A particle in a polyomino of 15 squares

· A B · · ·
· · C D E ·
· F G H I J
K L M N O ·

A to O are unit squares. Bound the lowest eigenvalue λ of the continuum −∇² in the lettered region, with ψ = 0 on its walls. How much does λ rise when one square is removed?

Bounds, including those on each rise, are rounded outwards (lower ones down, upper ones up). Gaps and rises come from the printed bounds.

Enlarging the region lowers λ, so the enclosing 6×4 box gives λ ≥ π²(1/36 + 1/16) ≥ 0.8910. Rounding it into a disc of the same area 15 also lowers it (Faber–Krahn), so λ ≥ 2.4048²π/15 ≥ 1.211. Along a wall-to-wall chord of length ℓ, the kinetic energy is at least π²/ℓ² per unit probability. Summed over the axis-parallel chords through a point, 1/ℓ² is 1/25 + 1/16 = 41/400 in G and M; 1/25 + 1/9 = 34/225 in H, I, N and O; 1/16 + 1/9 = 25/144 in C; 1/9 + 1/9 = 2/9 in D and E; 1/25 + 1/4 = 29/100 in F and L; 1/16 + 1/4 = 5/16 in B; and no less in A, J and K. So λ ≥ 41π²/400 ≥ 1.011.

The inscribed 3×3 rectangle CDEGHIMNO gives λ ≤ 2π²/9 ≤ 2.194. A better trial state mixes the normalized ground states of two rectangles, each extended by zero: u₁ on CDEGHIMNO (3×3, level 2.194) and u₂ on FGHILMNO (4×2, level 3.085). Where they overlap, (∫uᵢuⱼ, ∫∇uᵢ·∇uⱼ) is (0.722, 1.24) for u₁u₂. These are rounded to the safe side, and ψ = 10u₁ + 3u₂ has ∫ψ² ≥ 152.32 and ∫|∇ψ|² ≤ 321.565, so λ ≤ 2.112.

Hersch's method gives each shared edge its own number p, and adds p∫ψ² over that edge to the energy on one side and −p∫ψ² on the other, which changes nothing in total. Each square then separates into intervals with these Robin coefficients at their ends (∞ at walls), and λ is at least the lowest square's level. The table gives each interval's two coefficients and its ground state, with rounded constants and coordinates measured within the square, and adds up the exact levels, each rounded down.

square | x ends: ground state | y ends: ground state | level ≥
A | (∞, −2.86): sinh(2.84x) | (∞, ∞): sin(πy) | −8.069 + 9.869 = 1.800
B | (2.86, ∞): sin(2.44(1−x)) | (−2.1, ∞): sinh(2.03(1−y)) | 5.934 − 4.116 = 1.818
C | (∞, −0.08): sin(1.52x) | (−0.91, 2.1): sinh(0.722(1−y) + 0.36) | 2.304 − 0.522 = 1.782
D | (0.08, 0.54): cos(0.739x − 0.11) | (−0.55, ∞): sin(1.11(1−y)) | 0.546 + 1.234 = 1.780
E | (−0.54, ∞): sin(1.12(1−x)) | (−0.82, ∞): sin(0.722(1−y)) | 1.259 + 0.520 = 1.779
F | (∞, −1.36): sinh(1.08x) | (0.25, ∞): sin(1.72(1−y)) | −1.161 + 2.942 = 1.781
G | (1.36, −0.25): sin(0.746x + 0.50) | (0.5, 0.91): cos(1.11y − 0.42) | 0.556 + 1.232 = 1.788
H | (0.25, 0.58): cos(0.869x − 0.28) | (0.58, 0.55): cos(1.02y − 0.52) | 0.754 + 1.031 = 1.785
I | (−0.58, 2.86): sin(0.591(1−x) + 0.20) | (0.82, 0.82): cos(1.20y − 0.60) | 0.349 + 1.438 = 1.787
J | (−2.86, ∞): sinh(2.84(1−x)) | (∞, ∞): sin(πy) | −8.069 + 9.869 = 1.800
K | (∞, −2.86): sinh(2.84x) | (∞, ∞): sin(πy) | −8.069 + 9.869 = 1.800
L | (2.86, −0.81): sinh(0.399x + 0.14) | (∞, −0.25): sin(1.39y) | −0.160 + 1.941 = 1.781
M | (0.81, −0.16): cos(0.652x − 0.89) | (∞, −0.5): sin(1.17y) | 0.425 + 1.358 = 1.783
N | (0.16, 0.53): cos(0.790x − 0.20) | (∞, −0.58): sin(1.08y) | 0.624 + 1.159 = 1.783
O | (−0.53, ∞): sin(1.13(1−x)) | (∞, −0.82): sin(0.722y) | 1.284 + 0.520 = 1.804

Hence λ ≥ 1.779, set by E. Subdividing tightens this. Each row below uses the optimal p on its grid for the lower bound, and Rayleigh–Ritz with piecewise biquadratic functions for the upper one. Graded parts grow as 1:3:5:… from both ends.

parts per side | numbers p | functions | lower | upper | gap/upper | time
1 | 19 | 39 | 1.785 | 1.889 | 5.5% | 7 ms
2 equal | 98 | 197 | 1.819 | 1.877 | 3.1% | 20 ms
4 equal | 436 | 873 | 1.844 | 1.872 | 1.5% | 40 ms
8 equal | 1832 | 3665 | 1.857 | 1.870 | 0.70% | 0.3 s
8 graded | 1832 | 3665 | 1.8624 | 1.8684 | 0.32% | 0.1 s
16 graded | 7504 | 15009 | 1.8664 | 1.8681 | 0.091% | 0.9 s

The certificate's 1.779 closes 86% of the gap between Faber–Krahn's 1.211 and the upper bound 1.8681.

Removing a square can only raise λ. The same method encloses the new level, here for seven of the squares, favouring the well-occupied ones, beside the (uncertified) probability that each held before. Rises are measured from [1.8664, 1.8681].

removed | probability | lower | upper | rise
F | 1.7% | 2.068 | 2.071 | 10% to 11%
G | 18% | 3.140 | 3.149 | 68% to 69%
H | 31% | 4.285 | 4.297 | 129% to 131%
I, which cuts off J | 10% | 2.594 | 2.601 | 38% to 40%
M | 7.4% | 2.527 | 2.535 | 35% to 36%
N | 10% | 2.992 | 3.004 | 60% to 61%
O | 3.0% | 2.257 | 2.264 | 20% to 22%